Hydrogen near a hard hyperbolic hollow

Let r₁ and r₂ be the distances from z = −0.25 and z = 0.25 on the axis. An electron is kept to r₁ − r₂ > 0.25, with ψ = 0 on the boundary and H = −½∇² − 1/r₂, in atomic units. Enclose E, the lowest level with L_z = 0, in the 3D continuum.

Bounds are rounded outwards (lower ones down, upper ones up), as are the least and greatest ratios before they are added. Gaps come from the printed numbers.

Removing the wall gives E ≥ −1/2.

With ξ, η = (r₁ ± r₂)/0.5 and ψ = f(ξ)g(η), 2r₁r₂(H − ε)ψ/ψ = α(ξ) + β(η), where
  αf = (1 − ξ²)f″ − 2ξf′ − (0.125εξ² + ½ξ)f,
  βg = (η² − 1)g″ + 2ηg′ + (0.125εη² − ½η)g.
For positive f and g that vanish at the wall, min α + min β ≥ 0 proves E ≥ ε, and max α + max β ≤ 0 proves E ≤ ε, since (H − ε)ψ/ψ then has one sign (Barta). Write ε = −p²/0.125. Put t = (ξ − 1)/(ξ + 1) in f and η = 1 − ½t in g, with derivatives in t from now on. The form f = e^(−pξ)(ξ + 1)^σ u(t), with σ = 0.25/p − 1, keeps α bounded. When a quotient's numerator and denominator are expanded in t^j(1 − t)^(n − j), it is a weighted mean of the ratios of their coefficients.

At p = 0.094:
  2209αu = −(2209t − 4418t² + 2209t³)u″ − (2209 + 2083.416t − 5123t²)u′ − (4335.689276 + 6084t)u,
  u = 1 + 2t,
  α = (−8753.689276 − 18922.210552t − 1922t²)/[2209(1 + 2t)],
  with ratios −8753.689276/2209 ≈ −3.9627, −36429.589104/8836 ≈ −4.1229, −29597.899828/6627 ≈ −4.4663.
  βg = −(4t − t²)g″ − (4 − 2t)g′ − (0.508836 − 0.258836t + 0.002209t²)g, and a finite β needs g″(1) = −(2/3)g′(1),
  g = (1 − t)(367 − 90t − t²) = 367 − 457t + 89t² + t³,
  β = (1641.257188 − 369.211948t − 35.597107t² − 0.060026t³ + 0.002209t⁴)/(367 − 90t − t²),
  with ratios 1641.257188/367 ≈ 4.4721, 6195.816804/1378 ≈ 4.4962, 8704.310177/1931 ≈ 4.5077, 5386.138668/1196 ≈ 4.5035, 1236.390316/276 ≈ 4.4797.
Since −4.467 + 4.472 > 0, E ≥ −0.07069.

At p = 0.0929:
  863041αu = −(863041t − 1726082t² + 863041t³)u″ − (863041 + 872129.9644t − 2055877t²)u′ − (1723178.08452319 + 2468041t)u,
  u = 3 + 8t + t²,
  α = (−12073862.25356957 − 31618751.39138552t − 3312586.01332319t² − 82369t³)/[863041(3 + 8t + t²)],
  with ratios −12073862.25356957/2589123 ≈ −4.663, −67840338.15209423/14671697 ≈ −4.624, −102771675.55680294/22439066 ≈ −4.580, −47087568.65827828/10356492 ≈ −4.547.
  βg = −(4t − t²)g″ − (4 − 2t)g′ − (0.50863041 − 0.25863041t + 0.0021576025t²)g,
  g = (1 − t)(4 − t) = 4 − 5t + t²,
  β = (17.96547836 − 4.45684795t − 0.26726082t² + 0.0021576025t³)/(4 − t),
  with ratios 17.96547836/4 ≈ 4.491, 49.43958713/11 ≈ 4.495, 44.71547836/10 ≈ 4.472, 13.2435271925/3 ≈ 4.415.
Since −4.54 + 4.50 < 0, E ≤ −0.06904.

Polynomials fitted to flatten α and β do better, and are checked exactly. Numerical solutions guide the fits and each ε. The ranges are taken at ε ≈ E, and gaps are relative to the free level's binding 1/2.
degree | range of α | range of β | lower | upper | relative gap | seconds
2 | 8.1e-4 | 0.077 | −0.07075 | −0.06978 | 0.0019 | 0.1
3 | 5.5e-5 | 0.024 | −0.07001 | −0.06970 | 6.2e-4 | 0.1
4 | 6.4e-6 | 0.0021 | −0.069858 | −0.069831 | 5.4e-5 | 0.1
6 | 1.9e-7 | 1.1e-5 | −0.06984502 | −0.06984487 | 3.0e-7 | 0.1
α and β approach the separation constants −4.487 and 4.487 (uncertified).

Scaling the wall and both foci together:
nucleus's z | lower | upper
0.175 | −0.06823 | −0.06822
0.225 | −0.06930 | −0.06929
0.25 | −0.06985 | −0.06984
0.35 | −0.07219 | −0.07218